Ground-state energy of a 3:1 mixture of parallel dipoles with Z = 1 and 3 in 2 dimensions

Classical parallel dipoles of the species P and Q, with moments Z = 1 and 3, fill a plane in the proportions 3:1. The pair energy is Z_i Z_j/r³. The dipoles are normal to the plane, and there is one per unit area on average. Bound E₀, the infimum of the energy per formula unit P₃Q over all periodic arrangements, with any cell.

Bounds are rounded outwards (lower ones down, upper ones up). Gaps and other differences come from the printed bounds.

Write 1/r³ = (2/√π) ∫ √τ exp(−τr²) dτ. Each Gaussian is nonnegative and so is its transform, so it contributes at least the larger of 0 and ½[9π/τ − 12], from the mean density and ΣZ² = 12. They cross at τ = (3/4)π. Integrating gives Onsager's smearing bound, E₀ ≥ (4π/3) × 12 × (3/4)^(3/2) ≥ 32.64.

A crystal with the energy ε per particle at density 1 has ερ^(3/2) at density ρ. Coexisting crystals at equal pressure then have the mean energy ⟨ε^(2/5)⟩^(5/2), so the table gives ε^(2/5). It has the pure crystals and the best compounds tried (overall or for this composition), whose free parameters are tuned within a range.
formula | structure type | if unmixed | change | value, at most
P | triangular | – | – | 1.816362
Q | triangular | – | – | 4.374208
PQ | checkerboard | 3.095285 | −0.0082 | 3.087073
PQ | alternating rows (b/a = 1.3) | 3.095285 | −0.0067 | 3.088551
PQ₂ | double rows (b/a = 4.1) | 3.521593 | −0.0059 | 3.515678
P₂Q | double rows (b/a = 2.43) | 2.668977 | −0.012 | 2.657267
P₂Q | centred honeycomb | 2.668977 | −0.011 | 2.657773
P₃Q | centred kagome | 2.455824 | −0.00029 | 2.455534
P₄Q | squares in squares | 2.327931 | −0.011 | 2.317304
The lowest combination with the right composition is (1/2) P₂Q + (1/2) P₄Q, with E ≤ 37.383. Here P₂Q is c2mm with a = 1.639 and b/a = 2.429, P at (0, 0.306), Q at (0, 0). Here P₄Q is p4mm with a = 2.177, Q at (0, 0), P at (0.209, 1/2).

More generally, replace each pair energy by a smooth h_ij(r) that is no larger. If the matrix of Fourier transforms ĥ_ij(k) is positive semidefinite, the sum of h over all pairs and self-pairs is a sum of squares over k, so keeping k = 0 alone gives E₀ ≥ [Σ n_i n_j ĥ_ij(0)/4 − Σ n_i h_ii(0)]/2, where n = 3, 1. A semidefinite program takes h_ij as a Gaussian-smoothed pair energy plus a polynomial in r² times a Gaussian, and interval arithmetic verifies it. Its dual is the relaxed optimum, a set of neighbour shells (uncertified, and counted only above 0.02 neighbours) that no crystal need have. The table has the nearest shell of each kind of pair. Gaps are relative to the size of the upper bound.
method | P around P | Q around P | Q around Q | lower bound | gap | seconds (per Gaussian width)
Gaussians | – | – | – | 32.64 | 13% | –
degree 3 | 3.93 at 0.95 | 2.69 at 1.24 | – | 36.981 | 1.1% | 0.3
degree 7 | 3.05 at 0.96 | 2.51 at 1.17 | 7.33 at 2.19 | 37.175 | 0.56% | 0.6
degree 15 | 3.04 at 0.96 | 2.48 at 1.17 | 5.95 at 2.15 | 37.186 | 0.53% | 0.9
degree 25 | 3.04 at 0.96 | 2.48 at 1.17 | 5.38 at 2.13 | 37.187 | 0.52% | 2.1
So 37.187 ≤ E₀ ≤ 37.383. For comparison, P₂Q has 2 P around P at 0.93, 2 Q around P at 1.13 and 2 Q around Q at 1.64; P₄Q has 2 P around P at 0.90, 2 Q around P at 1.18 and 4 Q around Q at 2.18.

Do the species mix? For one species with Z = 1 at density 1, the same method proves an energy ε of at least 4.4463725 per particle. By scaling, a fully separated state, whatever its crystals, has E ≥ 4[Σ n (Z²ε)^(2/5)/4]^(5/2) ≥ 37.805, and the pure crystals above give E ≤ 37.806. The combination above is lower, so mixing saves between 0.422 and 0.619 per formula unit.